Frustrating spins 3/2 on a 7-site fragment of the triangular lattice

All 7 sites have spin s = 3/2. H = Σ J Sᵢ·Sⱼ over 9 bonds:
J = 1 on 1–2, 2–4, 3–4, 4–5, 5–6, 5–7
J = x on 2–3, 3–5, 6–7
As x rises from 0, bound the first point x* at which the ground state's total spin changes.

Bounds are rounded outwards (lower ones down, upper ones up), and the intercepts and slopes of the states' lines are rounded up. Percentages come from the printed bounds.

Write H = A + xB. For x ≤ 0, Lieb–Mattis applies to the sublattices {1,4,6,7} and {2,3,5}, of spins 4×3/2 = 6 and 3×3/2 = 9/2, so S = 3/2. Let E be the lowest energy with S = 3/2, and F that of the other 10 sectors. Certified diagonalization (0.2 s) gives, at x = 0:
S | multiplets | energy ≥ | slope ⟨B⟩ ≤
1/2 | 210 | −15.953 | 6.127
3/2 | 364 | −16.771 | 6.366
5/2 | 426 | −16.154 | 5.614
7/2 | 400 | −15.121 | 4.817
9/2 | 315 | −13.492 | 4.397
The 6 sectors left out have energy ≥ −11.135.

Split B into solvable pieces, with S(…) summing spins:
  S₃·S(2,5) ≥ −(3/2)×(3 + 1) = −6
  S₆·S₇ ≥ −(3/2)×(3/2 + 1) = −3.75
So B ≥ −6 − 3.75 = −9.75. By Weyl, F ≥ −16.154 − 9.75x while E's state at x = 0 gives E ≤ −16.77 + 6.366x, so x* ≥ 0.616/16.116 ≥ 0.0382.

E and F are concave, so they lie above their chords and below their states' lines ⟨A⟩ + x⟨B⟩. The spin holds while one of E's lines is under F's chords, and has changed once one of F's lines is under E's chords. A coarse scan first finds the spin changed at x = 0.5, so start there.
x = 0.5: E ≥ −13.888 with line −13.978 + 0.183x, and F ≥ −13.913 (S = 5/2) with line −15.446 + 3.069x.
  −16.77 + 6.366x minus F's chord is −0.616 at 0 and 0.326 at 0.5, so x* ≥ 0.5×0.616/0.942 ≥ 0.32.
  −15.446 + 3.069x minus E's chord is 1.325 at 0 and −0.0235 at 0.5, so x* ≤ 0.5×1.325/1.3485 ≤ 0.50.
x = 0.4: E ≥ −14.273 with line −16.699 + 6.067x, and F ≥ −14.248 (S = 5/2) with line −15.709 + 3.653x.
  [0, 0.4] is safe: at worst, at 0.4, −14.272 < −14.248.
  −16.699 + 6.067x minus F's chord is −0.0242 at 0.4 and 0.2475 at 0.5, so x* ≥ 0.4 + 0.1×0.0242/0.2717 ≥ 0.408.
  −15.446 + 3.069x minus E's chord is 0.0546 at 0.4 and −0.0235 at 0.5, so x* ≤ 0.4 + 0.1×0.0546/0.0781 ≤ 0.470.
x = 0.45: E ≥ −13.972 with line −16.666 + 5.991x, and F ≥ −14.073 (S = 5/2) with line −15.581 + 3.352x.
  −16.699 + 6.067x minus F's chord is −0.0242 at 0.4 and 0.10415 at 0.45, so x* ≥ 0.4 + 0.05×0.0242/0.12835 ≥ 0.4094.
  −15.709 + 3.653x minus E's chord is 0.0252 at 0.4 and −0.09315 at 0.45, so x* ≤ 0.4 + 0.05×0.0252/0.11835 ≤ 0.4107.

So 0.4094 ≤ x* ≤ 0.4107. The width is 0.32% of the lower end, and Weyl's bound reached 9.3% of that end. To first order in x, S = 5/2 would cross at (−16.154 + 16.771)/(6.366 − 5.614) ≈ 0.820. Classical spins start to cant near 0.333. Further diagonalization finds a ground state with S = 5/2 at x = 0.412, 0.5 and 1; S = 3/2 at x = 1.5, 2, 3, 5 and 10.